Order of two Bloch levels at Γ in a monoclinic lattice with space group Pm

A particle in the infinite continuum has H = −∇² + V, with

V = 0.5 C₁ − 0.5 C₂ − 0.6 C₃ − 0.3 C₄
C₁ = cos y
C₂ = cos x
C₃ = sin x cos y
C₄ = sin z

The coordinates are the phases bᵢ·r of the cell's reciprocal basis, so ∇² = ∂x² + 0.5∂x∂z + 0.75∂y² + 2∂z², with energies in units of ħ²b₁²/2m. Reciprocal vectors G = (h, j, l) have integer entries, and |G|² = h² + 0.5hl + 0.75j² + 2l².

At Bloch vector k = (0, 0, 0), sector A is even under (x, y, z) → (x, −y, z). Sector B is odd under (x, −y, z). Bound their lowest levels, E_A and E_B, and Δ = E_B − E_A.

Bounds are rounded outwards (lower ones down, upper ones up). Percentages, and bounds on Δ for this V, come from the printed numbers.

Term by term V ≥ −(0.5×1 + 0.5×1 + 0.6×1 + 0.3×1) = −1.9, and subdividing the cell proves V ≥ v = −1.59.

Sector A has symmetrized waves of kinetic energy 0, 0.75, 1, …, of which ten are needed.

function | kinetic energy t | mean square
f₁ = 1 | 0 | 1
f₂ = cos y | 0.75 | 1/2
f₃ = cos x | 1 | 1/2
f₄ = sin x | 1 | 1/2
f₅ = cos x cos y | 1.75 | 1/4
f₆ = sin x cos y | 1.75 | 1/4
f₇ = sin z | 2 | 1/2
f₈ = cos y sin z | 2.75 | 1/4
f₉ = cos 2y | 3 | 1/2
f₁₀ = sin x cos 2y | 4 | 1/4

C₁f₁ = f₂
C₂f₁ = f₃
C₃f₁ = f₆
C₄f₁ = f₇
Vf₁ = 0.5 f₂ − 0.5 f₃ − 0.6 f₆ − 0.3 f₇
C₁f₂ = (1/2) f₁ + (1/2) f₉
C₂f₂ = f₅
C₃f₂ = (1/2) f₄ + (1/2) f₁₀
C₄f₂ = f₈
Vf₂ = 0.25 f₁ − 0.3 f₄ − 0.5 f₅ − 0.3 f₈ + 0.25 f₉ − 0.3 f₁₀

So f₁ has energy θ = 0, and squared couplings (after normalization) w₂ = 0.5²/2 = 0.125, w₃ = 0.5²/2 = 0.125, w₆ = 0.6²/4 = 0.09 and w₇ = 0.3²/2 = 0.045. Orthogonal to f₁ and f₂, H ≥ t + v ≥ 1 − 1.59 = −0.59. So E = −0.82 is a lower bound if the Schur complement of H − E on f₁ and f₂ is nonnegative. Each other function lowers that by at most the product of its couplings over t + v − E, which leaves [[a, b], [b, c]], with
a = 0.82 − 0.125/0.23 − 0.09/0.98 − 0.045/1.23 ≥ 0.148
c = 0.785 − 0.045/0.23 − 0.0625/0.98 − 0.0225/1.98 − 0.03125/2.23 − 0.0225/3.23 ≥ 0.493
b = 0.25
As a > 0 and ac ≥ b², E_A ≥ −0.82. From above, f₁ + u f₂ has energy (0.5 u + 0.375 u²)/(1 + 0.5 u²), and u = −0.56 gives E_A ≤ −0.14.

Sector B starts at t = 0.75, 1.75, 1.75, …, of which ten are needed.

function | t | mean square
g₁ = sin y | 0.75 | 1/2
g₂ = cos x sin y | 1.75 | 1/4
g₃ = sin y sin z | 2.75 | 1/4
g₄ = sin 2y | 3 | 1/2
g₅ = sin(x − z) sin y | 3.25 | 1/4
g₆ = sin x sin 2y | 4 | 1/4
g₇ = cos x sin 2y | 4 | 1/4
g₈ = sin(x + z) sin y | 4.25 | 1/4
g₉ = cos 2x sin y | 4.75 | 1/4
g₁₀ = sin 2x sin 2y | 7 | 1/4

C₁g₁ = (1/2) g₄
C₂g₁ = g₂
C₃g₁ = (1/2) g₆
C₄g₁ = g₃
Vg₁ = −0.5 g₂ − 0.3 g₃ + 0.25 g₄ − 0.3 g₆
C₁g₂ = (1/2) g₇
C₂g₂ = (1/2) g₁ + (1/2) g₉
C₃g₂ = (1/4) g₁₀
C₄g₂ = −(1/2) g₅ + (1/2) g₈
Vg₂ = −0.25 g₁ + 0.15 g₅ + 0.25 g₇ − 0.15 g₈ − 0.25 g₉ − 0.15 g₁₀

Here θ = 0.75, and w₂ = 0.5²/2 = 0.125, w₃ = 0.3²/2 = 0.045, w₄ = 0.25² = 0.0625 and w₆ = 0.3²/2 = 0.045. Keeping g₁ and g₂, with E = 0.159 below 1.75 − 1.59:
a = 0.591 − 0.045/1.001 − 0.0625/1.251 − 0.045/2.251 ≥ 0.476
c = 0.7955 − 0.01125/1.501 − 0.03125/2.251 − 0.01125/2.501 − 0.03125/3.001 − 0.01125/5.251 ≥ 0.757
b = −0.25
As a > 0 and ac ≥ b², E_B ≥ 0.159. From above, g₁ + u g₂ has energy (0.75 − 0.5 u + 0.875 u²)/(1 + 0.5 u²), and u = 0.45 gives E_B ≤ 0.638.

So far 0.299 ≤ Δ ≤ 1.458, which already puts A lower. Now let P project on a sector's n functions of least kinetic energy, listed above or not. Ritz's upper bound ignores the rest. Schur's lower bound keeps the couplings to them, but lowers V to −1.59 among them. Aronszajn's lowers W = V + 1.59 ≥ 0 to WP(PWP)⁻¹PW, and also bounds the second level, which Temple's inequality needs.

sector | n | Ritz (upper) | Schur | Aronszajn | Temple | (upper − best lower)/splitting | time
A | 1 | 0.00 | −1.04 | −0.92 | no bound | 101% | 6 ms
A | 4 | −0.23 | −0.52 | −0.46 | −0.90 | 25% | 5 ms
A | 10 | −0.321 | −0.353 | −0.348 | −0.396 | 3.0% | 6 ms
A | 23 | −0.3372 | −0.3407 | −0.3405 | −0.3518 | 0.36% | 7 ms
A | 56 | −0.339656 | −0.339674 | −0.339674 | −0.339832 | 0.0020% | 13 ms
B | 1 | 0.75 | −0.03 | 0.05 | no bound | 77% | 6 ms
B | 3 | 0.64 | 0.48 | 0.49 | 0.33 | 16% | 5 ms
B | 8 | 0.593 | 0.556 | 0.559 | 0.522 | 3.7% | 5 ms
B | 18 | 0.5739 | 0.5721 | 0.5722 | 0.5662 | 0.19% | 7 ms
B | 41 | 0.572585 | 0.572555 | 0.572555 | 0.572346 | 0.0033% | 11 ms
B | 92 | 0.57255964 | 0.57255952 | 0.57255952 | 0.57255816 | 1.3×10⁻⁵% | 24 ms

Hence 0.91221552 ≤ Δ ≤ 0.91223364, and A is lower. Among all the levels at this k (uncertified), E_A is band 1 and E_B is band 3.

First-order perturbation theory gives Δ = 0.75. Second order gives 0 − 0.125/0.75 − 0.125/1 − 0.09/1.75 − 0.045/2 ≈ −0.3656 for A, which is provably too low, by about 2.8% of |Δ|. For B it gives 0.75 − 0.125/1 − 0.045/2 − 0.0625/2.25 − 0.045/3.25 ≈ 0.5609, which is provably too low, by about 1.3% of |Δ|.

With λV in place of V, the two unrounded second-order sums predict Δ ≈ 0.75 + 0.17647 λ².

λ | predicted | certified Δ
−1 | 0.926 | [0.912, 0.913]
0.25 | 0.761 | [0.760, 0.761]
0.5 | 0.794 | [0.793, 0.794]
1 | 0.926 | [0.912, 0.913]
2 | 1.46 | [1.25, 1.26]
4 | 3.57 | [1.92, 1.93]